Choosing N-representability conditions beyond P, Q and G: 8 electrons in 8 orbitals of the anion C=C=[C-]O with its C3–O bond stretched to 2.80 Å

The anion C₃H₃O⁻ (SMILES C=C=[C-]O, with its heavy atoms numbered from the left), with its C3–O bond stretched from 1.45 to 2.80 Å. Its heavy atoms lie in the xy plane. Bond lengths in Å: C1–C2 1.34; C2–C3 1.27. We keep 8 electrons in 8 delocalized RHF/cc-pVDZ orbitals, named by their main parts, and freeze the other 22. Filled in the mean field: 1 = σ(C2–C3), 2 = π(C1–C2), 3 = πz(C2–C3), 4 = p(O). Empty: 5 = p(C3) − π*(C1–C2), 6 = πz*(C2–C3), 7 = p(C3) + π*(C1–C2), 8 = σ*(C2–C3).

H = Σ h_pq E_pq + ½ Σ (pq|rs)(E_pq E_rs − δ_qr E_ps), where E_pq = a_p†a_q + b_p†b_q, and a and b annihilate up and down electrons. Our bounds are for this finite model, defined by these rounded integrals, with h_pq = h_qp, (pq|rs) = (qp|rs) = (rs|pq) and all others zero. Repulsion integrals under 15 were replaced by their mean field. All energies are in millihartree.
h11 = −3734, h22 = −2480, h33 = −2788, h44 = −1715, h55 = −2253, h66 = −2454, h77 = −2358, h88 = −2195, h15 = −57, h17 = 15, h18 = −107, h24 = 12, h25 = −380, h27 = 278, h36 = −113, h45 = 155, h47 = 95, h57 = −97, h58 = −35, h78 = −40
(11|11) = 782, (11|22) = 398, (11|33) = 540, (11|44) = 185, (11|55) = 411, (11|66) = 532, (11|77) = 502, (11|88) = 700, (22|22) = 424, (22|33) = 358, (22|44) = 149, (22|55) = 350, (22|66) = 351, (22|77) = 386, (22|88) = 389, (33|33) = 474, (33|44) = 175, (33|55) = 350, (33|66) = 475, (33|77) = 420, (33|88) = 518, (44|44) = 626, (44|55) = 223, (44|66) = 188, (44|77) = 190, (44|88) = 191, (55|55) = 375, (55|66) = 369, (55|77) = 388, (55|88) = 411, (66|66) = 516, (66|77) = 446, (66|88) = 542, (77|77) = 468, (77|88) = 506, (88|88) = 690
(12|12) = 32, (13|13) = 76, (15|15) = 39, (16|16) = 26, (17|17) = 28, (18|18) = 136, (25|25) = 91, (27|27) = 73, (28|28) = 16, (36|36) = 131, (38|38) = 30, (45|45) = 56, (57|57) = 117, (58|58) = 24, (67|67) = 19, (68|68) = 43, (78|78) = 40
(11|15) = 27, (11|17) = −15, (11|25) = 122, (11|27) = −67, (11|45) = −57, (11|47) = −37, (11|57) = 40, (11|78) = 30, (22|18) = 52, (22|24) = 27, (22|25) = −15, (22|27) = −40, (22|36) = 69, (22|45) = −52, (22|57) = −74, (22|58) = 17, (33|15) = 15, (33|18) = 17, (33|25) = 75, (33|27) = −52, (33|36) = 21, (33|45) = −46, (33|47) = −27, (33|57) = 19, (44|18) = −15, (44|24) = −39, (44|25) = 16, (44|36) = −24, (44|45) = 133, (44|47) = 32, (44|57) = 51, (55|18) = −20, (55|45) = −40, (66|25) = 82, (66|27) = −40, (66|36) = −16, (66|45) = −49, (66|47) = −34, (66|57) = 48, (77|25) = 63, (77|27) = −43, (77|45) = −52, (77|47) = −29, (77|57) = 20, (77|78) = 18, (88|15) = 30, (88|17) = −16, (88|25) = 113, (88|27) = −58, (88|45) = −57, (88|47) = −39, (88|57) = 52, (88|78) = 18
(12|15) = 31, (12|78) = −31, (13|68) = 51, (15|78) = −31, (16|38) = 27, (17|18) = 21, (17|28) = −15, (17|36) = 19, (17|57) = −23, (18|27) = −57, (18|36) = 101, (18|57) = −77, (18|58) = 20, (24|25) = −23, (24|36) = 16, (24|57) = −27, (25|27) = −43, (25|36) = −19, (25|47) = −22, (25|57) = 63, (27|36) = −55, (27|57) = 27, (36|47) = 15, (36|57) = −86, (36|58) = 20, (45|47) = 16, (47|57) = −24, (57|58) = −20, (57|78) = 15

How cheaply can we bound the energy E of the lowest singlet to within 2? The variational 2-RDM (two-electron reduced density matrix) lower bound, or bootstrap, is a semidefinite program. Its unknowns are the one- and two-body moments (expectation values), and it minimizes ⟨H⟩ under conditions that the true state meets. The moments that it finds, the minimizer, need not be those of any state. They can be taken real, and averaged over spin rotations and the changes of orbitals' signs that leave H unchanged. We start with the sum rules ⟨N⟩ = 8, ⟨E_pq N⟩ = 8⟨E_pq⟩ and ⟨S²⟩ = 0, and with ⟨O†O⟩ ≥ 0 for every O that removes two electrons (the P condition), adds two (Q) or moves one (G). At each step we try further conditions, going on to larger ones, up to a limit, if none gains much. We shortlist them by their results, and from that list keep the cheapest that meets the target, or else the cheapest that gains at least half as much as the best.

For orbital 1, say, α1 = a1†a1, β1 = b1†b1, α1′ = 1 − α1, n1 = E11, m1 = 2 − n1, S1 is its spin, and z1, s1 and d1 project on zero, single and double occupation. A configuration lists the number of electrons in each orbital. The upper bound comes from a trial state, here the lowest singlet eigenvector, at −12215.40. Its main configurations, with their weights rounded down, are 22220000 85.8%, 22211000 4.2%, 20222000 1.9%, 22202000 1.8%, 22020200 1.5%, 21211010 0.77%. Numbers are computed in floating point unless they are called proved. Proved bounds are rounded outwards. Unproved energies and gains can be off by 1 in their last digit, as we round them so that they add up. Working uses the printed numbers, an expectation value given without working uses the unrounded moments, and a 0 may be a small number rounded.

Step 1. P, Q and G give −12229.08, which leaves a gap of 13.68. We show a few of the moments, rounded, in units of 10⁻⁴. We mostly pick ones that differ a lot from the trial state's, or that a test below depends on.
moment | meaning | trial state | minimizer
m4 | holes in p(O) | 988 | 1440
n5 | electrons in orbital 5 | 1479 | 1937
z1 | σ(C2–C3) empty | 25 | 62
m3n6 | holes in πz(C2–C3) times electrons in πz*(C2–C3) | 832 | 956
m4n6 | holes in p(O) times electrons in πz*(C2–C3) | 59 | 283
S1·S6 | spin correlation of σ(C2–C3) and πz*(C2–C3) | 13 | 26
E54 | an electron from p(O) to orbital 5 | −2414 | −2766
Against the trial state, the minimizer changes the terms of H that move no electrons by +25.7. Among the others, it saves most on moving an electron from p(O) to orbital 5 (−5.7), then two electrons from π(C1–C2) and πz(C2–C3) to πz*(C2–C3) and orbital 7 (−4.3), then two electrons from σ(C2–C3) and π(C1–C2) to orbital 7 and σ*(C2–C3) (−3.5).
With K = n5 + n6 + n7 + n8 electrons excited, ⟨K(K − 1)⟩/⟨K⟩ would be 1 for double excitations alone. It is 0.93 in the trial state and 1.55 in the minimizer, whose excitations come in larger bunches.

Erdahl's T1 condition is ⟨O†O + OO†⟩ ≥ 0 for any sum O of products of three annihilators. The three-body terms cancel. T2 is like T1, but for products of a creator followed by two annihilators. The negative eigenvalues of the whole T1 matrix, over spin orbitals, add up to −4615 in those units, with most weight on products of the orbitals 257 (6%), 346 (6%), 347 (5%) and 237 (4%). Those of T2 add up to −20600, led by 3†25 (2%), 5†27 (2%), 4†17 (2%) and 5†37 (2%).

To find the numbered tests, we scan thousands of simple inequalities at the minimizer, and pick a few that it breaks, favouring short ones with a large estimated gain. For contrast, we sometimes add one that it meets.

(1) Let T = S1 + S2 + S8, the spin of σ(C2–C3), π(C1–C2) and σ*(C2–C3), and X = s2 − s1 − s8. If just 2 is singly occupied, X = 1 and a spin is left over, so T² ≥ ¾. Otherwise X ≤ 0. So T² ≥ ¾X.
⟨T² − ¾X⟩ = ⟨(3/2) s1 + (3/2) s8 + 2 S1·S2 + 2 S1·S8 + 2 S2·S8⟩ = (3/2)(49) + (3/2)(71) + 2(−17) + 2(−36) + 2(0) = 74, so it holds. The trial state gives 136.

(2) An odd number of electrons in πz(C2–C3), p(O) and πz*(C2–C3) leaves a net spin. With Y = m3 + m4 − n6 − 1 and T = S3 + S4 + S6, Y + 2Tz is odd, so its square is at least 1, and averaging over rotations gives 3Y² + 4T² ≥ 3.
⟨Y²⟩ = ⟨1 − m3 − m4 + 3 n6 + 2 z3 + 2 z4 + 2 d6 + 2 m3m4 − 2 m3n6 − 2 m4n6⟩ = 10000 − 659 − 1440 + 3(584) + 2(198) + 2(276) + 2(178) + 2(135) − 2(956) − 2(283) = 8749
⟨T²⟩ = ⟨¾ s3 + ¾ s4 + ¾ s6 + 2 S3·S4 + 2 S3·S6 + 2 S4·S6⟩ = ¾(264) + ¾(889) + ¾(227) + 2(−21) + 2(−148) + 2(−37) = 623
⟨3Y² + 4T² − 3⟩ = 3(8749) + 4(623) − 30000 = −1261, which is impossible. The trial state gives 114.

(3) The spin of πz*(C2–C3) can couple to σ(C2–C3) only while that holds one electron, and S1·S6 is −¾ in a singlet and ¼ in a triplet. So S1·S6 ≤ ¼ s1.
⟨¼ s1 − S1·S6⟩ = ¼(49) − 26 = −13.75, which is impossible. The trial state gives 6.3. Mixing in 13.75/20.05 ≈ 69% of the trial state would repair it, so alone it can close at most that much of the gap.

Braces limit O to some orbitals. Three sets in braces give the orbitals for each of O's three factors. Doublet or quartet limits O to that spin. We can ask that a few orbitals have a positive reduced density matrix, with only the electron numbers and spins that the other orbitals can complete. Its higher moments are new unknowns, shared with any other condition on those orbitals.
A condition's cost is its number of Lagrange multipliers: one for an equation or inequality, and r(r + 1)/2 for each spin block with r rows, which makes 6304 for P, Q and G. Its least eigenvalue is that of its matrix at the current minimizer, in the moments' units, with a row for each distinct product of operators. Its gain is the rise in the bound when we add it and solve again. A density matrix has a row for each allowed state. Higher moments are chosen to make the least eigenvalue as large as possible, even where kept conditions share them.
To search for good orbitals for a type of condition, we estimate the gains of many choices, solve with up to three of the most promising, and list the best. Other candidates may just take the orbitals of a numbered test. In all we solve with 12 conditions, and list 8.
condition | cost | least eigenvalue | gain
(3) alone | 1 | – | 0.05
T1 on {3}{6}{2,4,5,7} | 46 | −73 | 0.72
(3) for every choice of orbitals | 56 | – | 0.13
density matrix of {2,5,7} | 105 | −4.8 | 1.10
density matrix of {3,4,6} | 105 | −3.3 | 0.32
density matrix of {1,2,8} | 105 | −1.9 | 0.33
quartet T2 on {2,4,5,7} | 300 | −82 | 2.43
T2 on {2,4,5,7}†{2,5}{4,7} | 664 | −60 | 1.47
We keep quartet T2 on {2,4,5,7}, and the gap falls to 11.25.

Step 2.
moment | meaning | trial state | minimizer
n5 | electrons in orbital 5 | 1479 | 1855
z1 | σ(C2–C3) empty | 25 | 63
m1m4 | holes in σ(C2–C3) times holes in p(O) | 13 | 252
S6·S7 | spin correlation of πz*(C2–C3) and orbital 7 | 0 | 85
E54 | an electron from p(O) to orbital 5 | −2414 | −2555
⟨K(K − 1)⟩/⟨K⟩ is 1.52, against 0.93 in the trial state.

The negative eigenvalues of T1 add up to −3318, led by 157 (5%), 237 (5%), 346 (5%) and 156 (5%). Those of T2 add up to −15899, led by 4†17 (2%), 1†24 (2%), 6†27 (2%) and 7†56 (2%).

(4) The spin of σ(C2–C3) can't pair fully with π(C1–C2), πz(C2–C3) and σ*(C2–C3) at once. They have spin j ≤ 3/2, and its product with a spin ½ is at least −(j + 1)/2. So S1·(S2 + S3 + S8) ≥ −(5/4) s1.
⟨(5/4) s1 + S1·S2 + S1·S3 + S1·S8⟩ = (5/4)(48) + (−21) + (−33) + (−34) = −28, which is impossible. The trial state gives 25.3. So alone it can close at most 28/53.3 ≈ 53% of the gap.

(5) This tests the amplitude for moving a pair from σ(C2–C3) to p(O) with the T2 operators u = a4†a1a8 and v = b1†b4a8, writing (u,v) for ⟨u†v + vu†⟩.
(u,u) = ⟨α1α4′α8 + α1′α4α8′⟩ = ⟨½ m1 − ¼ m1m4 − ¼ m1n8 + ¼ m4n8 − ⅓ S1·S4 + ⅓ S1·S8 − ⅓ S4·S8⟩ = ½(175) − ¼(252) − ¼(243) + ¼(107) − ⅓(1) + ⅓(−34) − ⅓(8) ≈ −23.8, which is already impossible
(v,v) = ⟨β1′β4α8 + β1β4′α8′⟩ = ⟨½ m4 − ¼ m1m4 + ¼ m1n8 − ¼ m4n8 − ⅓ S1·S4 + ⅓ S1·S8 − ⅓ S4·S8⟩ = ½(1308) − ¼(252) + ¼(243) − ¼(107) − ⅓(1) + ⅓(−34) − ⅓(8) ≈ 611
(u,v) = ⟨a4†b4†b1a1⟩ = ⟨½ E41²⟩ = ½(144) = 72
For O = 8u − v, (O,O) = 64(−23.8) + 611 − 16(72) ≈ −2064, which is impossible. The trial state gives 979.

We solve with 17 conditions, and list 11.
condition | cost | least eigenvalue | gain
(4) alone | 1 | – | 0.13
T2 on {1,4}†{8}{1,4} | 46 | −35 | 0.29
density matrix of {1,4,8} | 105 | −3.8 | 0.67
T1 on {1,5}{1,8}{2,7,8} | 218 | −39 | 0.66
quartet T2 on {1,3,6,8} | 300 | −18 | 0.47
(5) for every choice of orbitals | 336 | – | 0.30
T2 on {1,2,4,5}†{1,4}{7,8} | 664 | −50 | 0.78
T2 on {2,4,5,7}†{2,5}{4,7} | 664 | 0.93 | 0.00
T1 on {1,2,5,7,8} | 875 | −49 | 2.20
T1 on {1,2,5,7}{1,2,5,7}{2,4,7,8} | 1411 | −54 | 2.79
quartet T2 on {1,2,4,5,7,8}†{1,4,7,8}{2,4,7,8} | 1830 | −64 | 1.81
The last addition has cut the gain of T2 on {2,4,5,7}†{2,5}{4,7} from 1.47 to 0.00. We keep T1 on {1,2,5,7,8}, and the gap falls to 9.05.

Step 3.
moment | meaning | trial state | minimizer
n5 | electrons in orbital 5 | 1479 | 1807
z1 | σ(C2–C3) empty | 25 | 58
S1·S6 | spin correlation of σ(C2–C3) and πz*(C2–C3) | 13 | 27
S6·S7 | spin correlation of πz*(C2–C3) and orbital 7 | 0 | 75
E54 | an electron from p(O) to orbital 5 | −2414 | −2539
⟨K(K − 1)⟩/⟨K⟩ is 1.44, against 0.93 in the trial state.

The negative eigenvalues of T1 add up to −2514, led by 237 (11%), 456 (9%), 156 (5%) and 168 (4%). Those of T2 add up to −11807, led by 6†27 (3%), 7†56 (3%), 5†37 (2%) and 6†36 (2%).

(6) W = S1·S8 − S1·S6 vanishes unless σ(C2–C3) has an unpaired electron. If only orbital 8 has one too, W ≥ −¾, and if only 6 has, W ≥ −¼. If both have, W is 0 in the quartet and ±½√3 in the doublets. So, rounding down, W ≥ −⅞ s1.
⟨⅞ s1 + S1·S8 − S1·S6⟩ = ⅞(44) + (−35) − 27 = −23.5, which is impossible. The trial state gives 13.9. So alone it can close at most 23.5/37.4 ≈ 63% of the gap.

The stability condition is ⟨[O†, [H, O]]⟩ ≥ 0 for every combination O of the E_pq, which keeps N and S and so can't lower the energy.
We solve with 26 conditions, and list 12. From a long list like this one we also drop some at random, but never the best of all.
condition | cost | least eigenvalue | gain
(6) alone | 1 | – | 0.15
density matrix of {1,6,8} | 105 | −2.1 | 0.21
density matrix of {1,3,6,8} | 945 | −0.67 | 1.66
T1 on {6,7,8}{1,3,5,6}{3,6,7,8} | 1312 | −38 | 0.85
T1 on {1,2,5,7}{1,2,5,7}{2,4,7,8} | 1411 | −22 | 0.65
T2 on {1,5,7,8}†{3,6}{1,7,8} | 1476 | −34 | 1.19
density matrices of {1,2,7,8} and {1,3,6,8} | 1890 | −0.67 | 2.41
stability condition | 2080 | – | 0.00
T1 on {1,3,5,6,7,8} | 2695 | −39 | 1.57
quartet T2 on {1,3,6,7,8}†{1,3,5,6,7,8}{2,3,5,6,7,8} | 5565 | −36 | 1.91
T1 on {1,2,4,5,6,7,8} | 6958 | −46 | 2.01
T2 on {1,3,6,8}†{1,3,6,8}{1,2,3,6,7} | 9346 | −47 | 1.48
We keep the density matrix of {1,3,6,8}, and the gap falls to 7.39.

Step 4.
moment | meaning | trial state | minimizer
m4 | holes in p(O) | 988 | 1267
n6n7 | electrons in πz*(C2–C3) times electrons in orbital 7 | 109 | 352
S4·S6 | spin correlation of p(O) and πz*(C2–C3) | 0 | −85
S6·S7 | spin correlation of πz*(C2–C3) and orbital 7 | 0 | 65
E54 | an electron from p(O) to orbital 5 | −2414 | −2551
Against the trial state, the minimizer changes the terms of H that move no electrons by +16.8. Among the others, it saves most on moving an electron from p(O) to orbital 5 (−4.0), then two electrons from σ(C2–C3) and π(C1–C2) to orbital 7 and σ*(C2–C3) (−2.5), then two electrons from πz(C2–C3) and orbital 5 to πz*(C2–C3) and orbital 7 (−2.1).
⟨K(K − 1)⟩/⟨K⟩ is 1.38, against 0.93 in the trial state.

The negative eigenvalues of T1 add up to −2157, led by 237 (15%), 456 (14%), 367 (4%) and 156 (3%). Those of T2 add up to −10139, led by 6†27 (4%), 7†56 (3%), 5†37 (3%) and 6†36 (2%).

(7) This tests the amplitude for moving an electron from orbital 5 to orbital 7 with the T2 operators u = E67a2 and v = E65a2.
(u,u) = ⟨n7 + ½ m2n6 − ½ m2n7 − ½ n6n7 − 2 S6·S7⟩ = 422 + ½(239) − ½(578) − ½(352) − 2(65) = −53.5, which is already impossible
(v,v) = ⟨n5 − ½ m2n5 + ½ m2n6 − ½ n5n6 − 2 S5·S6⟩ = 1773 − ½(1277) + ½(239) − ½(247) − 2(20) = 1090.5
(u,v) = ⟨E75 − ½ E75m2 + E65E76⟩ = −88 − ½(−469) + 166 = 312.5
For O = 4u − v, (O,O) = 16(−53.5) + 1090.5 − 8(312.5) = −2265.5, which is impossible. The trial state gives 2316.

(8) An orbital that is empty or doubly occupied acts as a spin ½ (Anderson's pseudospin), which adding a pair flips. W = ¼[(n6 − 1)(n7 − 1) − (E67² + E76²)] is a product of the pseudospins of πz*(C2–C3) and orbital 7. It is ¼ or −¾ if neither is singly occupied, and otherwise 0. So W ≤ ¼(1 − s7).
⟨¼(1 − s7) − W⟩ = ⟨¼ n6 + ½ d7 − ¼ n6n7 + ½ E76²⟩ = ¼(570) + ½(62) − ¼(352) + ½(−64) = 53.5, so it holds. The trial state gives 112.

Three-positivity is ⟨O†O⟩ ≥ 0 for every O with terms of degree one and three, with the three-body moments as new unknowns.
We solve with 12 conditions, and list 10.
condition | cost | least eigenvalue | gain
density matrix of {2,5,6,7} | 945 | −1.7 | 0.49
quartet T2 on {1,2,5,7,8} | 1275 | −22 | 0.44
density matrices of {2,4,5,7} and {2,5,6,7} | 1890 | −1.7 | 1.25
stability condition | 2080 | – | 0.00
T2 on {2,5,6,7} | 2380 | −77 | 0.12
three-positivity on {2,4,5,7} | 5732 | −18 | 0.69
T2 on {3,5,6,7}†{2,3,4,5,7}{2,4,5,6,7} | 11146 | −116 | 0.50
all of T1 | 15792 | −85 | 2.71
three-positivity on {1,2,5,7,8} | 21330 | −25 | 1.87
T2 on {1,2,4,5,6,7}†{2,3,5,6,7}{2,3,4,5,6,7} | 26250 | −120 | 1.05
We keep all of T1, and the gap falls to 4.68.

Step 5.
moment | meaning | trial state | minimizer
m4 | holes in p(O) | 988 | 1181
n5 | electrons in orbital 5 | 1479 | 1692
m3n5 | holes in πz(C2–C3) times electrons in orbital 5 | 75 | 326
E54 | an electron from p(O) to orbital 5 | −2414 | −2489
E63E75 | electrons from πz(C2–C3) to πz*(C2–C3) and from orbital 5 to orbital 7 | 249 | 351
⟨K(K − 1)⟩/⟨K⟩ is 1.18, against 0.93 in the trial state.

The negative eigenvalues of T2 add up to −1312, led by 6†36 (6%), 5†27 (3%), 1†16 (3%) and 7†27 (2%).

T2′ extends T2 by letting each of its two squares add its own single annihilators, on any of the same orbitals, to O.
We solve with 6 conditions, and list 5.
condition | cost | least eigenvalue | gain
density matrix of {2,4,5,7} | 945 | −0.35 | 0.53
three-positivity on {1,2,5,7,8} | 21330 | −8.4 | 0.68
quartet T2 | 25200 | −8.9 | 0.65
T2′ on {1,2,3,6,7,8} | 30201 | −16 | 0.65
T2′ on {1,2,3,5,6,7,8}†{1,3,5,7,8}{1,3,5,6,7,8} | 39235 | −26 | 1.05
We keep the density matrix of {2,4,5,7}, and the gap falls to 4.15.

Step 6.
moment | meaning | trial state | minimizer
n5 | electrons in orbital 5 | 1479 | 1621
m3n5 | holes in πz(C2–C3) times electrons in orbital 5 | 75 | 274
n5n6 | electrons in orbital 5 times electrons in πz*(C2–C3) | 75 | 242
E54 | an electron from p(O) to orbital 5 | −2414 | −2494
E71E82 | electrons from σ(C2–C3) to orbital 7 and from π(C1–C2) to σ*(C2–C3) | −98 | 107
⟨K(K − 1)⟩/⟨K⟩ is 1.16, against 0.93 in the trial state.

The negative eigenvalues of T2 add up to −1164, led by 6†36 (5%), 1†16 (3%), 1†13 (2%) and 3†16 (2%).

We solve with 5 conditions, and list 4.
condition | cost | least eigenvalue | gain
density matrix of {1,2,5,8} | 945 | −0.12 | 0.12
three-positivity on {1,2,5,7,8} | 21330 | −7.1 | 0.69
T2′ on {1,2,3,5,6,7,8}†{1,3,5,7,8}{1,3,5,6,7,8} | 39235 | −26 | 1.13
T2 on {1,2,3,5,6,7,8}†{1,2,5,6,7,8}{1,2,3,5,6,7,8} | 67494 | −26 | 0.79
We keep three-positivity on {1,2,5,7,8}, and the gap falls to 3.46.

Step 7.
moment | meaning | trial state | minimizer
m3n5 | holes in πz(C2–C3) times electrons in orbital 5 | 75 | 263
m4n6 | holes in p(O) times electrons in πz*(C2–C3) | 59 | 180
n5n6 | electrons in orbital 5 times electrons in πz*(C2–C3) | 75 | 252
E54 | an electron from p(O) to orbital 5 | −2414 | −2483
E63E75 | electrons from πz(C2–C3) to πz*(C2–C3) and from orbital 5 to orbital 7 | 249 | 334
Against the trial state, the minimizer changes the terms of H that move no electrons by +8.4. Among the others, it saves most on moving an electron from p(O) to orbital 5 (−1.5), then two electrons from πz(C2–C3) and orbital 5 to πz*(C2–C3) and orbital 7 (−1.5), then a pair from πz(C2–C3) to πz*(C2–C3) (−1.1).
⟨K(K − 1)⟩/⟨K⟩ is 1.15, against 0.93 in the trial state.

The negative eigenvalues of T2 add up to −779, led by 6†36 (7%), 3†36 (4%), 1†16 (3%) and 3†16 (3%).

We solve with 5 conditions, and list 4.
condition | cost | least eigenvalue | gain
density matrix of {1,4,5,8} | 945 | −0.09 | 0.05
quartet T2 on {1,2,3,5,6,7,8} | 10878 | −3.5 | 0.19
T2 on {1,3,5,6,7,8}†{1,3,6,7}{3,5,6,7,8} | 20961 | −2.7 | 0.06
T2′ on {1,2,3,5,6,7,8}†{1,3,5,7,8}{1,3,5,6,7,8} | 39235 | −15 | 0.65
We keep T2′ on {1,2,3,5,6,7,8}†{1,3,5,7,8}{1,3,5,6,7,8}, and the gap falls to 2.81.

In one more step we solve with 4 conditions, but the one that we would keep narrows the gap by only 7%. We stop without it.

These seven additions cost 79422, and fall short of the target. Leaving out each addition in turn would lose 0.00, 0.00, 0.06, 0.42, 0.50, 0.21 and 0.65. For comparison, P, Q and G would leave 5.55 with all of T1 at a cost of 15792, or 0.68 with all of T2′ at a cost of 164856.

For the conditions that we kept, the Lagrange multipliers write H as a constant plus terms with nonnegative expectation values (a sum-of-squares certificate, too long to print). Rounding them and the trial state, checking in exact arithmetic and rounding the result outwards proves −12218.21 ≤ E ≤ −12215.40.
Evaluating the certificate in the trial state shows where the remaining gap is, rounded so as to add up: 0.14 in P, 0.02 in Q, 1.21 in G, 0.09 in the density matrix of {1,3,6,8}, 0.44 in all of T1, 0.20 in the density matrix of {2,4,5,7}, 0.33 in three-positivity on {1,2,5,7,8} and 0.38 in T2′ on {1,2,3,5,6,7,8}†{1,3,5,7,8}{1,3,5,6,7,8}. The other conditions have under 0.01 each.